Proving the ground-state spin of a dimer of edge-sharing t₂g ions with three electrons as the hopping varies

The cluster has six orbitals and three electrons, with model parameters in eV:
- ion A: orbitals xz, yz and xy at ε = 0, with xz and yz raised by 0.5; U = 3, J = 0.7
- ion B: orbitals xz, yz and xy at ε = −1, with xz and yz raised by 0.5; U = 3, J = 0.7
Each atom has Σ εᵢnᵢ + U Σ nᵢ↑nᵢ↓, plus Kanamori's (U − 5J/2)nᵢnⱼ − 2J Sᵢ·Sⱼ + J(c†ᵢ↑c†ᵢ↓cⱼ↓cⱼ↑ + h.c.) for each pair of its orbitals. The hopping −t Σσ (c†ᵢσ cⱼσ + h.c.) has t = 0.2 for A(xy)–B(xy); t = −0.2 for A(xz)–B(yz) and A(yz)–B(xz).

Let H(λ) be this Hamiltonian with every hopping multiplied by λ. E(S) is the finite model's lowest energy with three electrons and total spin S. Which spin is lowest at each point of 1.6 ≤ λ ≤ 2.4?

Lower bounds are rounded down, intervals where the spin is proved are rounded inwards, and those that contain a crossing outwards. Percentages come from the printed intervals.

Values on a grid prove nothing in between, but each E is a minimum of functions linear in λ, and so is concave. It therefore lies above the chord through any two lower bounds, between their points, and below the straight line ⟨H(λ)⟩ of any one trial state, whose slope is that state's hopping energy per unit λ. The lower bounds below come from verified Cholesky factorizations (the numbers of multiplets are 70 for S = 1/2 and 20 for S = 3/2; 0.07 s in all), and the lines from the lowest state at each point, rounded upwards.

λ | E(1/2) ≥ | line above E(1/2) | E(3/2) ≥ | line above E(3/2)
1.6 | −0.7589 | −0.4346 − 0.2026λ | −0.6937 | −0.5211 − 0.1078λ
2 | −0.8506 | −0.339 − 0.2557λ | −0.8148 | 0.1988 − 0.5067λ
2.15 | −0.8905 | −0.2987 − 0.2751λ | −0.8914 | 0.2131 − 0.5136λ
2.4 | −0.9632 | −0.2277 − 0.3064λ | −1.0210 | 0.2348 − 0.5232λ

The lines above E(1/2) from λ = 1.6 and 2 meet at λ ≈ 1.8004, at a height of −0.7994. The rival chord, under E(3/2), is at −0.7544 there and clears both ends too, so S = 1/2 on that whole interval. Between λ = 2 and 2.15, the chord under E(3/2) minus the line −0.339 − 0.2557λ above E(1/2) goes from 0.0356 to −0.002645, which gives S = 1/2 from 2 up to 2.139. The points were chosen one at a time, each near the middle of a long stretch that was still open. Using every interval's chords and the lines from its two ends, they decide this much:

point added | proved | share of the range left open
1.6 and 2.4 | S = 1/2 on (1.6, 1.915); S = 3/2 on (2.185, 2.4) | 34%
2 | S = 1/2 on (1.6, 2.137); S = 3/2 on (2.16, 2.4) | 2.9%
2.15 | S = 1/2 on (1.6, 2.1447); S = 3/2 on (2.1475, 2.4) | 0.35%

The doublet and the quartet cross somewhere in 2.1447 ≤ λ ≤ 2.1475. At λ = 2.15 their lines' slopes are −0.2751 and −0.5136, so raising λ favours the quartet.